Testing a 2-RDM bound against second-order perturbation theory: 8 electrons in 6 orbitals of thiirane with its C1–S bond stretched to 2.00 Å

Thiirane (C₂H₄S, SMILES C1CS1, with its heavy atoms numbered from the left), with its C1–S bond stretched from 1.80 to 2.00 Å. Its heavy atoms lie in the xy plane. Bond lengths in Å: C2–S 1.83. We keep 8 electrons in 6 localized RHF/def2-SVP orbitals, and freeze the other 24. Filled in the mean field: 1 = s(S), 2 = σ(C2–S), 3 = p(C1) − p(S), 4 = pz(S). Empty: 5 = σ*(C1–S), 6 = σ*(C2–S).

H = Σ h_pq E_pq + ½ Σ (pq|rs)(E_pq E_rs − δ_qr E_ps), where E_pq = a_p†a_q + b_p†b_q, and a and b annihilate up and down electrons. Our bounds are for this finite model, defined by these rounded integrals, with h_pq = h_qp, (pq|rs) = (qp|rs) = (rs|pq) and all others zero. Repulsion integrals under 15 were replaced by their mean field. All energies are in millihartree.
h11 = −3518, h22 = −3414, h33 = −3050, h44 = −3116, h55 = −2552, h66 = −2646, h12 = −266, h13 = 93, h15 = 86, h16 = 117, h23 = 61, h25 = 202, h26 = 327, h35 = −329, h36 = 36, h56 = −97
(11|11) = 551, (11|22) = 354, (11|33) = 383, (11|44) = 465, (11|55) = 346, (11|66) = 372, (22|22) = 562, (22|33) = 384, (22|44) = 376, (22|55) = 372, (22|66) = 497, (33|33) = 441, (33|44) = 372, (33|55) = 423, (33|66) = 353, (44|44) = 472, (44|55) = 337, (44|66) = 366, (55|55) = 477, (55|66) = 337, (66|66) = 494
(12|12) = 22, (13|13) = 51, (14|14) = 95, (15|15) = 44, (16|16) = 48, (23|23) = 42, (24|24) = 22, (25|25) = 32, (26|26) = 119, (34|34) = 19, (35|35) = 109, (36|36) = 19, (46|46) = 18
(11|15) = 19, (11|16) = 30, (11|23) = 21, (11|25) = −27, (11|26) = −91, (11|35) = 103, (11|36) = −26, (11|56) = 22, (22|12) = 39, (22|15) = −18, (22|16) = −62, (22|23) = 16, (22|25) = −52, (22|26) = 31, (33|12) = 18, (33|13) = −29, (33|15) = −35, (33|16) = −19, (33|23) = −31, (33|26) = −46, (44|12) = 21, (44|25) = −31, (44|26) = −73, (44|35) = 75, (44|56) = 22, (55|13) = −16, (55|15) = −32, (55|16) = −17, (55|23) = −51, (55|25) = 25, (55|26) = −27, (55|35) = −57, (55|36) = 16, (66|12) = 19, (66|16) = −40, (66|23) = 23, (66|25) = −47, (66|26) = 46, (66|35) = 28
(12|16) = −29, (13|15) = 41, (13|16) = −15, (13|23) = 20, (14|24) = 21, (14|46) = −17, (15|23) = 19, (23|25) = −15, (23|35) = 33, (23|36) = −18, (24|46) = −18, (25|35) = −37, (26|35) = −41, (26|36) = 21, (26|56) = −28, (35|36) = −15

To see why a bound on the energy E of the lowest singlet is loose, we weaken the correlation. Let F = Σ ε_p n_p, where ε is the diagonal of the Fock matrix, and replace H by F + λ(H − F). Does the bound get the energy right to second order in λ, and which conditions make it do so? The variational 2-RDM (two-electron reduced density matrix) lower bound, or bootstrap, is a semidefinite program. Its unknowns are the one- and two-body moments (expectation values), and it minimizes ⟨H⟩ under conditions that the true state meets. The moments that it finds, the minimizer, need not be those of any state. They can be taken real, and averaged over spin rotations and the changes of orbitals' signs that leave H unchanged. We start with the sum rules ⟨N⟩ = 8, ⟨E_pq N⟩ = 8⟨E_pq⟩ and ⟨S²⟩ = 0, and with ⟨O†O⟩ ≥ 0 for every O that removes two electrons (the P condition), adds two (Q) or moves one (G). At each step we try further conditions, shortlist them by their results, and from that list keep the cheapest that gains at least half as much as the best, as λ → 0 when we aim at weak coupling and otherwise at λ = 1. But if we aim at weak coupling and some get the second order right, we keep the cheapest of those.

For orbital 1, say, α1 = a1†a1, β1 = b1†b1, α1′ = 1 − α1, n1 = E11, m1 = 2 − n1, S1 is its spin, and z1, s1 and d1 project on zero, single and double occupation. A configuration lists the number of electrons in each orbital. The upper bound comes from a trial state, here the lowest singlet eigenvector, at −15373.296. Its main configurations, with their weights rounded down, are 222200 96.3%, 220220 1.7%, 202202 0.77%, 211211 0.27%, 211220 0.18%, 211202 0.14%. Numbers are computed in floating point unless they are called proved. Proved bounds are rounded outwards. Unproved energies and gains can be off by 1 in their last digit, as we round them so that they add up. Working uses the printed numbers, an expectation value given without working uses the unrounded moments, and a 0 may be a small number rounded.

The ε_p = h_pp + Σ_i [2(pp|ii) − (pi|pi)], summed over filled i, are −731, −710, −443, −354, 219 and 326. The mean-field determinant has ⟨H⟩ = −15336.
Second-order perturbation theory lowers the energy by λ² times the sum over excitations of a squared matrix element divided by the rise in F. That is 109²/1324 ≈ 8.97 for 33→55, 119²/2072 ≈ 6.83 for 22→66, 4·41²/1698 ≈ 3.96 for 23→56, 2·37²/1591 ≈ 1.72 for 23→55, 48²/2114 ≈ 1.09 for 11→66, 44²/1900 ≈ 1.02 for 11→55, 32²/1858 ≈ 0.55 for 22→55, 2·21²/1805 ≈ 0.49 for 23→66 and 0.82 for the rest, which add up to 25.45.

At λ = 1, ½ and ¼, the lowest singlet's energy less the determinant's, divided by λ², is −37.296, −29.747 and −27.354. The gaps that P, Q and G leave, divided by λ², are 1.619, 0.760 and 0.575. Their limit as λ → 0 comes from another semidefinite program, for the first- and second-order changes in the moments, and is 0.475. It isn't zero, so P, Q and G get even the second-order energy wrong.

Step 1. We aim at weak coupling, and look at λ = ¼, with the lowest eigenvector there as the trial state. We show a few of the moments, rounded, in units of 10⁻⁶. We mostly pick ones that differ a lot from the trial state's, or that a test below depends on.
moment | meaning | trial state | minimizer
d6 | σ*(C2–S) doubly occupied | 325 | 346
m2m3 | holes in σ(C2–S) times holes in orbital 3 | 255 | 606
n5n6 | electrons in σ*(C1–S) times electrons in σ*(C2–S) | 173 | 710
S3·S6 | spin correlation of orbital 3 and σ*(C2–S) | 1 | 77
S5·S6 | spin correlation of σ*(C1–S) and σ*(C2–S) | −14 | −98
E52² | a pair from σ(C2–S) to σ*(C1–S) | −8761 | −12350
E62² | a pair from σ(C2–S) to σ*(C2–S) | −31190 | −32379
Against the trial state, the minimizer changes the terms of H that move no electrons by +0.038. Among the others, it saves most on moving a pair from σ(C2–S) to σ*(C2–S) (−0.035), then a pair from σ(C2–S) to σ*(C1–S) (−0.029), then two electrons from orbital 3 to σ*(C1–S) and σ*(C2–S) (−0.017).
With K = n5 + n6 electrons excited, ⟨K(K − 1)⟩/⟨K⟩ would be 1 for double excitations alone. It is 1.00 in the trial state and 1.47 in the minimizer, whose excitations come in larger bunches.

To leading order, a double excitation's probability is the square of its amplitude, the moment that moves two electrons from given filled to given empty spin orbitals. So the sum of those squares, divided by half the number of excited electrons, should be at most 1 to that order. It is 0.997 in the trial state and 1.019 in the minimizer, which gets more amplitude than it pays for in excited electrons.

To find the numbered tests, we scan thousands of simple inequalities at the minimizer, and pick a few that it breaks, favouring short ones with a large estimated gain.

Erdahl's T2 condition is ⟨O†O + OO†⟩ ≥ 0 for any sum O of products of a creator followed by two annihilators. The three-body terms cancel.
(1) This tests the amplitude for moving two electrons from orbital 3 and σ*(C1–S) to σ(C2–S) and σ*(C2–S) with the T2 operators u = b6†a5a6, v = b2†a2a5 and w = b3†a2a6, writing (u,v) for ⟨u†v + vu†⟩.
(u,u) = ⟨α5α6β6′ + α5′α6′β6⟩ = ⟨½ n6 − d6 + ⅔ S5·S6⟩ = ½(849) − 346 + ⅔(−98) ≈ 13.2
(v,v) = ⟨α2β2′α5 + α2′β2α5′⟩ = ⟨½ m2 − z2 + ⅔ S2·S5⟩ = ½(784) − 311 + ⅔(74) ≈ 130
(w,w) = ⟨α2β3′α6 + α2′β3α6′⟩ = ⟨½ m2 − ¼ m2m3 − ¼ m2n6 + ¼ m3n6 + ⅓ S2·S3 + ⅓ S2·S6 + ⅓ S3·S6⟩ = ½(784) − ¼(606) − ¼(1300) + ¼(719) + ⅓(−97) + ⅓(−99) + ⅓(77) ≈ 56
(u,v) = ⟨a2†b6†b2a6⟩ = ⟨−⅔ S2·S6⟩ = −⅔(−99) = 66
(u,w) = ⟨−a2†b6†b3a5⟩ = ⟨−⅙ E23E65 − ⅓ E63E25⟩ = −⅙(74) − ⅓(206) = −81
(v,w) = ⟨−a6†b2†b3a5⟩ = ⟨−⅓ E23E65 − ⅙ E63E25⟩ = −⅓(74) − ⅙(206) = −59
For O = 2u − v + w, (O,O) = 4(13.2) + 130 + 56 − 4(66) + 4(−81) − 2(−59) ≈ −231, which is impossible. The trial state gives 40.

(2) The spin of orbital 3 can couple to σ*(C2–S) only while that holds one electron, and S3·S6 is −¾ in a singlet and ¼ in a triplet. So S3·S6 ≤ ¼ s6.
⟨¼ s6 − S3·S6⟩ = ¼(158) − 77 = −37.5, which is impossible. The trial state gives 42.

T1 is like T2, but for products of three annihilators. T2′ extends T2 by letting each of its two squares add its own single annihilators, on any of the same orbitals, to O. Braces limit O to some orbitals. Three sets in braces give the orbitals for each of O's three factors. Doublet or quartet limits O to that spin.
A condition's cost is its number of Lagrange multipliers: one for an equation or inequality, and r(r + 1)/2 for each spin block with r rows, which makes 2034 for P, Q and G.
Several candidates are chosen in advance, with each factor on all the filled or all the empty orbitals. They include two blocks of T2′ that we already expect, together, to get the second order right. To search for good orbitals for another condition, we estimate the gains of many choices at the λ that we look at, solve with up to three of the most promising, and list the best at that λ. Other candidates may just take the orbitals of a numbered test. In all we solve with 17 conditions, and list 13.
condition | cost | gap/λ² at 1 | at ½ | at ¼ | as λ → 0
(2) for every choice of orbitals | 30 | 1.609 | 0.734 | 0.556 | 0.464
T1 on {1,2,3,4}{5,6}{5,6} | 146 | 1.536 | 0.651 | 0.484 | 0.400
T2 on {1,2,3,4}†{5,6}{5,6} | 146 | 1.619 | 0.760 | 0.575 | 0.475
quartet T1 | 210 | 1.619 | 0.760 | 0.575 | 0.475
T2 on {2,3,6}†{2,5}{2,6} | 276 | 1.499 | 0.604 | 0.422 | 0.335
quartet T2 on {2,3,5,6} | 300 | 0.875 | 0.197 | 0.074 | 0.015
quartet T2 on {1,2,6}†{3,5,6}{1,2,5,6} | 378 | 0.982 | 0.303 | 0.200 | 0.172
T2′ on {1,2,3,4}†{5,6}{5,6} | 416 | 1.502 | 0.457 | 0.197 | 0.051
T2 on {5,6}†{1,2,3,4}{5,6} | 664 | 1.469 | 0.574 | 0.401 | 0.315
T1 on {1,2,3,5,6} | 875 | 0.874 | 0.357 | 0.248 | 0.195
T2′ on {5,6}†{1,2,3,4}{1,2,3,4} | 1068 | 1.579 | 0.627 | 0.388 | 0.255
T2′ on {2,3,5,6}†{3,5,6}{3,5,6} | 1068 | 1.106 | 0.277 | 0.102 | 0.010
T2′ on {1,2,3,4}†{5,6}{5,6} plus T2′ on {5,6}†{1,2,3,4}{1,2,3,4} | 1484 | 1.493 | 0.441 | 0.177 | 0.000
The cheapest that gets the second order right, to these digits, is T2′ on {1,2,3,4}†{5,6}{5,6} plus T2′ on {5,6}†{1,2,3,4}{1,2,3,4}. We keep T2′ on {1,2,3,4}†{5,6}{5,6} plus T2′ on {5,6}†{1,2,3,4}{1,2,3,4}.

Step 2. We aim at full strength, and look at λ = 1. The unit is now 10⁻⁴.
moment | meaning | trial state | minimizer
d6 | σ*(C2–S) doubly occupied | 113 | 124
m3n6 | holes in orbital 3 times electrons in σ*(C2–S) | 98 | 170
n5n6 | electrons in σ*(C1–S) times electrons in σ*(C2–S) | 48 | 150
S5·S6 | spin correlation of σ*(C1–S) and σ*(C2–S) | −9 | −21
E52² | a pair from σ(C2–S) to σ*(C1–S) | −358 | −566
Against the trial state, the minimizer changes the terms of H that move no electrons by +3.06. Among the others, it saves most on moving a pair from σ(C2–S) to σ*(C1–S) (−0.67), then a pair from orbital 3 to σ*(C1–S) (−0.61), then a pair from σ(C2–S) to σ*(C2–S) (−0.59).
⟨K(K − 1)⟩/⟨K⟩ is 1.27, against 1.01 in the trial state.

(3) This tests the amplitude for moving two electrons from σ(C2–S) and σ*(C1–S) to orbital 3 and σ*(C2–S) with the T2 operators u = b6†a5a6, v = b6†a2a6 and w = b2†a3a6.
(u,u) = ⟨α5α6β6′ + α5′α6′β6⟩ = ⟨½ n6 − d6 + ⅔ S5·S6⟩ = ½(288) − 124 + ⅔(−21) = 6
(v,v) = ⟨α2α6β6′ + α2′α6′β6⟩ = ⟨½ n6 − d6 + ⅔ S2·S6⟩ = ½(288) − 124 + ⅔(−19) ≈ 7.3
(w,w) = ⟨β2′α3α6 + β2α3′α6′⟩ = ⟨½ m3 − ¼ m2m3 + ¼ m2n6 − ¼ m3n6 + ⅓ S2·S3 + ⅓ S2·S6 + ⅓ S3·S6⟩ = ½(468) − ¼(115) + ¼(433) − ¼(170) + ⅓(−31) + ⅓(−19) + ⅓(9) ≈ 257
(u,v) = ⟨a5†a2α6 − a5†a2β6⟩ = ⟨−⅙ E52n6 − ⅓ E62E56⟩ = −⅙(5) − ⅓(30) ≈ −10.8
(u,w) = ⟨−a3†b6†b2a5⟩ = ⟨−⅙ E32E65 − ⅓ E62E35⟩ = −⅙(201) − ⅓(−261) = 53.5
(v,w) = ⟨−a3†b6†b2a2⟩ = ⟨−½ E32E62⟩ = −½(29) = −14.5
For O = 6u + 3v − w, (O,O) = 36(6) + 9(7.3) + 257 + 36(−10.8) − 12(53.5) − 6(−14.5) ≈ −405, which is impossible. The trial state gives 90.

We can ask that a few orbitals have a positive reduced density matrix, with only the electron numbers and spins that the other orbitals can complete. Its higher moments are new unknowns, shared with any other condition on those orbitals.
We solve with 11 conditions, and list 7.
condition | cost | gap/λ² at 1 | at ½ | at ¼ | as λ → 0
T1 on {1,2,3,4}{5,6}{5,6} | 146 | 1.439 | 0.420 | 0.168 | 0.000
density matrix of {2,3,5,6} | 507 | 0.423 | 0.066 | 0.015 | 0.000
T1 on {1,2,3,4}{1,2,3,4}{5,6} | 606 | 1.375 | 0.351 | 0.143 | 0.000
T2′ on {2,5,6} | 606 | 1.322 | 0.405 | 0.169 | 0.000
T2 on {5,6}†{1,2,3,4}{5,6} | 664 | 1.375 | 0.374 | 0.155 | 0.000
T1 on {1,2,3,5,6} | 875 | 0.746 | 0.200 | 0.074 | 0.000
T2 on {2,3,5,6}†{5,6}{2,3,5,6} | 1386 | 0.850 | 0.176 | 0.066 | 0.000
We keep the density matrix of {2,3,5,6}.

Step 3. We aim at full strength, and look at λ = 1. The unit is now 10⁻⁵.
moment | meaning | trial state | minimizer
z4 | pz(S) empty | 26 | 49
m4n5 | holes in pz(S) times electrons in σ*(C1–S) | 19 | 115
n5n6 | electrons in σ*(C1–S) times electrons in σ*(C2–S) | 479 | 789
S4·S5 | spin correlation of pz(S) and σ*(C1–S) | 0 | −7
E21 | an electron from s(S) to σ(C2–S) | 557 | 614
Against the trial state, the minimizer changes the terms of H that move no electrons by +1.32. Among the others, it saves most on moving an electron from s(S) to σ(C2–S) (−0.23), then an electron from orbital 3 to σ*(C1–S) (−0.20), then a pair from σ(C2–S) to σ*(C2–S) (−0.18).

(4) An odd number of electrons in σ*(C1–S) leaves a net spin. With Y = n5 − 1 and T = 2 S4 + S5, Y + 2Tz is odd, so its square is at least 1, and averaging over rotations gives 3Y² + 4T² ≥ 3.
⟨Y²⟩ = ⟨1 − n5 + 2 d5⟩ = 100000 − 4772 + 2(2113) = 99454
⟨T²⟩ = ⟨3 s4 + ¾ s5 + 4 S4·S5⟩ = 3(5) + ¾(547) + 4(−7) ≈ 397
⟨3Y² + 4T² − 3⟩ = 3(99454) + 4(397) − 300000 = −50, which is impossible. The trial state gives 0.

(5) This tests the amplitude for moving an electron from σ(C2–S) to σ*(C1–S) with the T2 operators u = b4†a4a5 and v = b4†a2a4.
(u,u) = ⟨α4β4′α5 + α4′β4α5′⟩ = ⟨½ m4 − z4 + ⅔ S4·S5⟩ = ½(103) − 49 + ⅔(−7) ≈ −2.2, which is already impossible
(v,v) = ⟨α2α4β4′ + α2′α4′β4⟩ = ⟨½ m4 − z4 + ⅔ S2·S4⟩ = ½(103) − 49 + ⅔(2) ≈ 3.8
(u,v) = ⟨a5†a2α4′ − a5†a2β4′⟩ = ⟨−⅙ E52m4 + ⅓ E54E42⟩ = −⅙(22) + ⅓(25) ≈ 4.7
For O = 2u − v, (O,O) = 4(−2.2) + 3.8 − 4(4.7) = −23.8, which is impossible. The trial state gives 0.

We solve with 9 conditions, and list 7.
condition | cost | gap/λ² at 1 | at ½ | at ¼ | as λ → 0
(4) alone | 1 | 0.421 | 0.066 | 0.015 | 0.000
T1 on {1,2,3,4}{5,6}{5,6} | 146 | 0.423 | 0.066 | 0.015 | 0.000
T2 on {2,4,5} | 423 | 0.416 | 0.066 | 0.015 | 0.000
T1 on {1,2,3,4}{1,2,3,4}{5,6} | 606 | 0.423 | 0.066 | 0.015 | 0.000
T2 on {1,2,3}†{1,5,6}{1,2,3,5,6} | 2394 | 0.267 | 0.035 | 0.008 | 0.000
all of T1 | 2695 | 0.186 | 0.032 | 0.008 | 0.000
T2′ on {1,2,3}†{1,2,3}{2,3,5,6} | 2863 | 0.276 | 0.038 | 0.009 | 0.000
We keep T2 on {1,2,3}†{1,5,6}{1,2,3,5,6}.

Step 4. We aim at full strength, and look at λ = 1.
moment | meaning | trial state | minimizer
z4 | pz(S) empty | 26 | 38
m4n5 | holes in pz(S) times electrons in σ*(C1–S) | 19 | 98
n5n6 | electrons in σ*(C1–S) times electrons in σ*(C2–S) | 479 | 701
S4·S5 | spin correlation of pz(S) and σ*(C1–S) | 0 | −13
E53 | an electron from orbital 3 to σ*(C1–S) | −3996 | −3982
Against the trial state, the minimizer changes the terms of H that move no electrons by +0.915. Among the others, it saves most on moving an electron from orbital 3 to σ*(C1–S) (−0.161), then an electron from s(S) to σ(C2–S) (−0.151), then two electrons from σ(C2–S) and orbital 3 to σ*(C1–S) and σ*(C2–S) (−0.128).

(6) The spin of pz(S) can't pair fully with orbital 3 and σ*(C1–S) at once. They have spin j ≤ 1, and its product with a spin ½ is at least −(j + 1)/2. So S4·(S3 + S5) ≥ −s4.
⟨s4 + S3·S4 + S4·S5⟩ = 5 + 0 + (−13) = −8, which is impossible. The trial state gives 0.

(7) W = S4·S5 − S1·S4 vanishes unless pz(S) has an unpaired electron. If only orbital 5 has one too, W ≥ −¾, and if only 1 has, W ≥ −¼. If both have, W is 0 in the quartet and ±½√3 in the doublets. So, rounding down, W ≥ −⅞ s4.
⟨⅞ s4 + S4·S5 − S1·S4⟩ = ⅞(5) + (−13) − 2 ≈ −10.6, which is impossible. The trial state gives 0.

We solve with 8 conditions, and list 7.
condition | cost | gap/λ² at 1 | at ½ | at ¼ | as λ → 0
(6) alone | 1 | 0.257 | 0.034 | 0.008 | 0.000
(7) alone | 1 | 0.256 | 0.034 | 0.008 | 0.000
T1 on {1,2,3,4}{5,6}{5,6} | 146 | 0.267 | 0.035 | 0.008 | 0.000
quartet T1 | 210 | 0.267 | 0.035 | 0.008 | 0.000
T2 on {5,6}†{1,2,3,4}{5,6} | 664 | 0.267 | 0.035 | 0.008 | 0.000
T2 on {1,2,3,4}†{1,2,3,4}{5,6} | 2608 | 0.252 | 0.034 | 0.008 | 0.000
doublet T2 on {1,2,3,5,6}†{3,5,6}{1,2,3,5} | 5050 | 0.233 | 0.028 | 0.006 | 0.000
We keep doublet T2 on {1,2,3,5,6}†{3,5,6}{1,2,3,5}.

At λ = 1 the gap is now 0.233, and the error in the second-order energy has gone from 0.475 to 0.000. Leaving out each addition in turn would lose 0.001, 0.156, 0.044 and 0.034 at λ = 1. For comparison, P, Q and G would leave 0.515 with all of T1 at a cost of 2695, or 0.024 with all of T2′ at a cost of 30201.

For the conditions that we kept, the Lagrange multipliers write H as a constant plus terms with nonnegative expectation values (a sum-of-squares certificate, too long to print). Rounding them and the trial state, checking in exact arithmetic and rounding the result outwards proves −15373.530 ≤ E ≤ −15373.296.
Evaluating the certificate in the trial state shows where the remaining gap is, rounded so as to add up: 0.050 in P, 0.039 in Q, 0.048 in G, 0.005 in T2′ on {1,2,3,4}†{5,6}{5,6} plus T2′ on {5,6}†{1,2,3,4}{1,2,3,4}, 0.037 in the density matrix of {2,3,5,6}, 0.029 in T2 on {1,2,3}†{1,5,6}{1,2,3,5,6} and 0.025 in doublet T2 on {1,2,3,5,6}†{3,5,6}{1,2,3,5}.